Rydberg blockade on a 27-site patch of the maple-leaf lattice, at detuning Δ = 1.5

27 atoms sit on a triangular grid of spacing 1 (dots are empty):
 .   .   .   1   .   .
   .   2   3   4   5   .
 .   6   7   .   8   9
   .  10  11  12  13  14
15  16  17  18  19   .
   .  20   .  21  22   .
 .  23  24  25   .  26
   .  27   .   .   .   .
A radius of 1.9 blockades 90 pairs. No such pair may be doubly excited. In units of half the Rabi frequency, H = −Σ σˣᵢ − Δk on the allowed configurations, where k counts excited atoms and Δ = 1.5. Bound the lowest energy E₀.

Bounds, including those on Hψ/ψ, ⟨k⟩ and the cliques' levels, are rounded outwards (lower ones down, upper ones up). Widths come from the printed bounds.

Keeping the blockade only inside the cliques {1,5}, {2,3,6,7}, {4,8,9,12}, {10,11,16,17}, {13,14,19}, {15}, {18,21,22,25}, {20,23,24,27}, {26} enlarges the space, which can only lower the energy. Each clique is then a superatom whose drive grows as √size, with lowest level −(1.5 + √(2.25 + 4×4))/2 > −2.887, −(1.5 + √(2.25 + 4×3))/2 > −2.638, −(1.5 + √(2.25 + 4×2))/2 > −2.351 and −(1.5 + √(2.25 + 4×1))/2 = −2, so E₀ ≥ −5×2.887 − 2.638 − 2.351 − 2×2 = −23.424.

Off-diagonal elements are ≤ 0, so E₀ ≥ min Hψ/ψ for any ψ > 0 (Barta). The N(k) configurations with k excitations leave at most F(k) atoms free to be excited. Take ψ = 0.88ᵏ. Then Hψ/ψ (last column) is lowest for an excited set that leaves the most free:
k | N | such a set | its free atoms | F | −k/0.88 − 1.5k − 0.88F ≥
0 | 1 | {} | {1…27} | 27 | −23.76
1 | 27 | {26} | {1…20,23,24,25,27} | 24 | −23.76
2 | 261 | {15,23} | {1…9,11,12,13,14,17,18,19,21,22,25,26} | 20 | −22.88
3 | 1156 | {15,23,26} | {1…9,11,12,13,14,17,18,19,25} | 17 | −22.87
4 | 2509 | {15,23,25,26} | {1…9,11,12,13,14,17,19} | 15 | −23.75
5 | 2706 | {15,17,23,25,26} | {1…6,8,9,13,14,19} | 11 | −22.87
6 | 1445 | {6,15,17,23,25,26} | {1,4,5,8,9,13,14,19} | 8 | −22.86
7 | 366 | {1,6,15,17,23,25,26} | {8,9,13,14,19} | 5 | −22.86
8 | 36 | {1,6,9,15,17,19,23,25} | {26} | 1 | −21.98
9 | 1 | {1,6,9,15,17,19,23,25,26} | {} | 0 | −23.73
So this ψ gives E₀ ≥ −23.76. From above, ψ = 1.3ᵏ weights the rows by N×1.69ᵏ ≈ 1, 45.6, 745, 5580, 20,467, 37,305, 33,666, 14,411, 2395, 112. The unrounded weights give ⟨k⟩ ≥ 5.314, so E₀ ≤ −(1.5 + 2/1.3)⟨k⟩ ≤ −16.14.

Now let ψ be any function of k. Barta gives E₀ ≥ −22.86 if every ratio r(k) = ψ(k+1)/ψ(k) has F(k)r(k) ≤ 22.86 − 1.5k − k/r(k−1). Rounding each down:
  r(0) = 22.86/27 → 0.8466
  r(1) = (22.86 − 1.5 − 1/0.8466)/24 → 0.8407
  r(2) = (22.86 − 3 − 2/0.8407)/20 → 0.874
  r(3) = (22.86 − 4.5 − 3/0.874)/17 → 0.878
  r(4) = (22.86 − 6 − 4/0.878)/15 → 0.8202
  r(5) = (22.86 − 7.5 − 5/0.8202)/11 → 0.8421
  r(6) = (22.86 − 9 − 6/0.8421)/8 → 0.8418
  r(7) = (22.86 − 10.5 − 7/0.8418)/5 → 0.8088
  r(8) = (22.86 − 12 − 8/0.8088)/1 → 0.9688
and finally 22.86 − 13.5 − 9/0.9688 ≈ 0.070 ≥ 0. This is a tridiagonal eigenproblem with squared off-diagonals (k+1)F(k) = 27, 48, 60, 68, 75, 66, 56, 40, 9. Rayleigh's upper bound replaces F(k) by its mean (k+1)N(k+1)/N(k), giving 27, 2²×261/27 ≈ 38.7, 3²×1156/261 ≈ 39.9, 4²×2509/1156 ≈ 34.7, 5²×2706/2509 ≈ 27.0, 6²×1445/2706 ≈ 19.2, 7²×366/1445 ≈ 12.4, 8²×36/366 ≈ 6.30, 9²×1/36 ≈ 2.25.

Barta's and Rayleigh's bounds, each optimized separately, with parameters counted after symmetry and widths relative to the 4.7695 that driving provably gains below −13.5:
  ψ(k), from the two tridiagonal eigenvalues (9 parameters): [−22.8587, −16.3691], 136%
  a factor per excited atom (27 parameters, 0.4 s): [−21.2692, −18.2129], 64%
  × a function of k (35 parameters, 0.3 s): [−20.2240, −18.2197], 42%
  × a factor per free atom (60 parameters, 4 s): [−18.6623, −18.2619], 8.4%
  eigenvector (all 8508 configurations): [−18.2696, −18.2695]

Eigenvectors also give E₀ ≥ −16.6965 at Δ = 1.25 and −19.9949 at 1.75. By concavity in Δ, the ground state's ⟨k⟩ lies between 4(18.2695 − 16.6965) = 6.292 and 4(19.9949 − 18.2695) = 6.9016.